The magnetization curve of the spin-(½, 1, 1, ½) Heisenberg orthogonal-dimer chain

Each cell n ∈ ℤ has spins aₙ, bₙ, cₙ and dₙ of lengths ½, 1, 1 and ½ (ħ = 1), and

H = H₀ − h Sᶻ_total, with H₀ = Σₙ [aₙ·bₙ + aₙ·cₙ + bₙ·dₙ + cₙ·dₙ + bₙ·cₙ + dₙ·aₙ₊₁].

Bound M, the ground state's Sᶻ per cell, for h ≥ 0.

Bounds on energies, M and h are rounded outwards (lower ones down, upper ones up). Widths come from the printed bounds.

Let e(h) be the ground-state energy per cell. At h = 1.8, the translates of

K = a₂·b₂ + a₂·c₂ + b₂·d₂ + c₂·d₂ + b₂·c₂ + 0.5 d₁·a₂ + 0.5 d₂·a₃ − 1.75 aᶻ₂ − 0.05 aᶻ₃ − 1.8 bᶻ₂ − 1.8 cᶻ₂ − 1.8 dᶻ₂

add up to H. The lowest sectors of K begin at −4.070 for total Sᶻ = 0 (36 states), −4.102 for 1 (30), −4.1572 for 2 (17) and −3.576 for 3 (6). So e(1.8) ≥ −4.158.

Below, L ≤ e comes in the same way from clusters of up to nine spins, with optimized weights. These are separate certificates, which are not printed, and L(1.8) = −4.072 improves on the bound from K. A matrix-product state with ⟨H₀⟩ ≤ ε and magnetization m (both rounded safely) gives e ≤ U = ε − hm, rounded up. Reversing all spins shows that M ≥ 0 for h > 0. A ground state at h is a trial state at h′, so (h′ − h)M ≤ U(h) − L(h′), and the best h′ on each side gives the last column. A cluster certificate proves M = 3 for h > 3.733.

h | ε | m | U | L | proved M
0 | −3.0889 | 0 | −3.0889 | −3.0969 | within ±0.047
0.3 | −3.0889 | 0 | −3.0889 | −3.103 | 0 to 0.14
0.6 | −3.0889 | 0 | −3.0889 | −3.128 | 0 to 0.46
0.9 | −2.7368 | 0.4925 | −3.18 | −3.224 | 0.17 to 0.89
1.2 | −2.2381 | 1 | −3.4381 | −3.4454 | 0.71 to 1.04
1.5 | −2.2381 | 1 | −3.7381 | −3.749 | 0.97 to 1.12
1.8 | −2.2381 | 1 | −4.0381 | −4.072 | 0.98 to 1.59
2.1 | −1.331 | 1.5 | −4.481 | −4.513 | 1.36 to 1.82
2.4 | −0.4737 | 1.8771 | −4.9787 | −5.026 | 1.55 to 2.07
2.7 | −0.1698 | 2 | −5.5698 | −5.599 | 1.81 to 2.17
3 | 0.1894 | 2.1223 | −6.1775 | −6.218 | 1.92 to 2.32
3.3 | 0.8469 | 2.3309 | −6.845 | −6.872 | 2.09 to 2.54
3.6 | 1.851 | 2.6207 | −7.5835 | −7.606 | 2.37 to 2.89
3.9 | 3.25 | 3 | −8.45 | −8.45 | 3

The trial energy −3.0889 exceeds L(0.6) by at most 0.0391, so M ≤ 0.0391/(0.6 − h) below 0.6. For 0 < h ≤ 0.45, this keeps M within 0 to 0.27. The trial state at h = 0 has, averaged over n, ⟨aₙ·bₙ⟩ = −0.475, ⟨aₙ·cₙ⟩ = −0.475, ⟨bₙ·dₙ⟩ = −0.475, ⟨cₙ·dₙ⟩ = −0.475, ⟨bₙ·cₙ⟩ = −1.000 and ⟨dₙ·aₙ₊₁⟩ = −0.191.

The trial energy −2.2381 − h exceeds L(1.2) by at most 0.0073 and L(1.8) by at most 0.0339, so 1 − 0.0073/(h − 1.2) ≤ M ≤ 1 + 0.0339/(1.8 − h) in between. For 1.35 ≤ h ≤ 1.65, this keeps M within 0.95 to 1.23, where 1 is 1/3 of saturation. The trial state at h = 1.2 has, averaged over n, ⟨aᶻₙ⟩ = 0.073, ⟨bᶻₙ⟩ = 0.427, ⟨cᶻₙ⟩ = 0.427, ⟨dᶻₙ⟩ = 0.073, ⟨aₙ·bₙ⟩ = −0.347, ⟨aₙ·cₙ⟩ = −0.347, ⟨bₙ·dₙ⟩ = −0.347, ⟨cₙ·dₙ⟩ = −0.347, ⟨bₙ·cₙ⟩ = −0.500 and ⟨dₙ·aₙ₊₁⟩ = −0.349.

At h = 1.5, the rows 1.2 and 1.8 give (−3.4454 + 3.7381)/0.3 ≤ M ≤ (−3.7381 + 4.072)/0.3. That interval depends on the cluster (a run of sites in the order a₁, b₁, c₁, d₁, a₂, …) as follows. The row d₁…a₃ beats the −4.158 of K on the same cluster, because K has simple weights in place of the optimal ones.

best of up to three clusters of each length, by the sum of both L | L(1.2) | L(1.8) | M(1.5) | width, as a part of saturation | time
a₁…a₂ | −3.615 | −4.245 | 0.41 to 1.69 | 43% | 0.06 s
d₁…a₃ | −3.484 | −4.129 | 0.84 to 1.31 | 16% | 0.07 s
a₁…c₂ | −3.48 | −4.099 | 0.86 to 1.21 | 12% | 0.3 s
b₁…a₃ | −3.457 | −4.085 | 0.93 to 1.16 | 7.7% | 0.7 s
first table (up to 9 spins) | −3.4454 | −4.072 | 0.97 to 1.12 | 5.0% | 1 s

The rounded table can't prove an exactly flat plateau, but it limits how wide one can be. A state of magnetization M has ⟨H₀⟩ ≥ L + hM for every row of the first table. To be a ground state it must lie at or below every trial energy, which is possible only between the fields listed here for chosen values of M.

M | ⟨H₀⟩ ≥ | lowest h | highest h
0 | −3.0969 | 0 | (−2.7368 + 3.0969)/0.4925 ≤ 0.74
1 | −2.2454 | (−2.2454 + 2.7368)/(1 − 0.4925) ≥ 0.96 | (−1.331 + 2.2454)/(1.5 − 1) ≤ 1.83
2 | −0.199 | (−0.199 + 1.331)/(2 − 1.5) ≥ 2.26 | (0.8469 + 0.199)/(2.3309 − 2) ≤ 3.17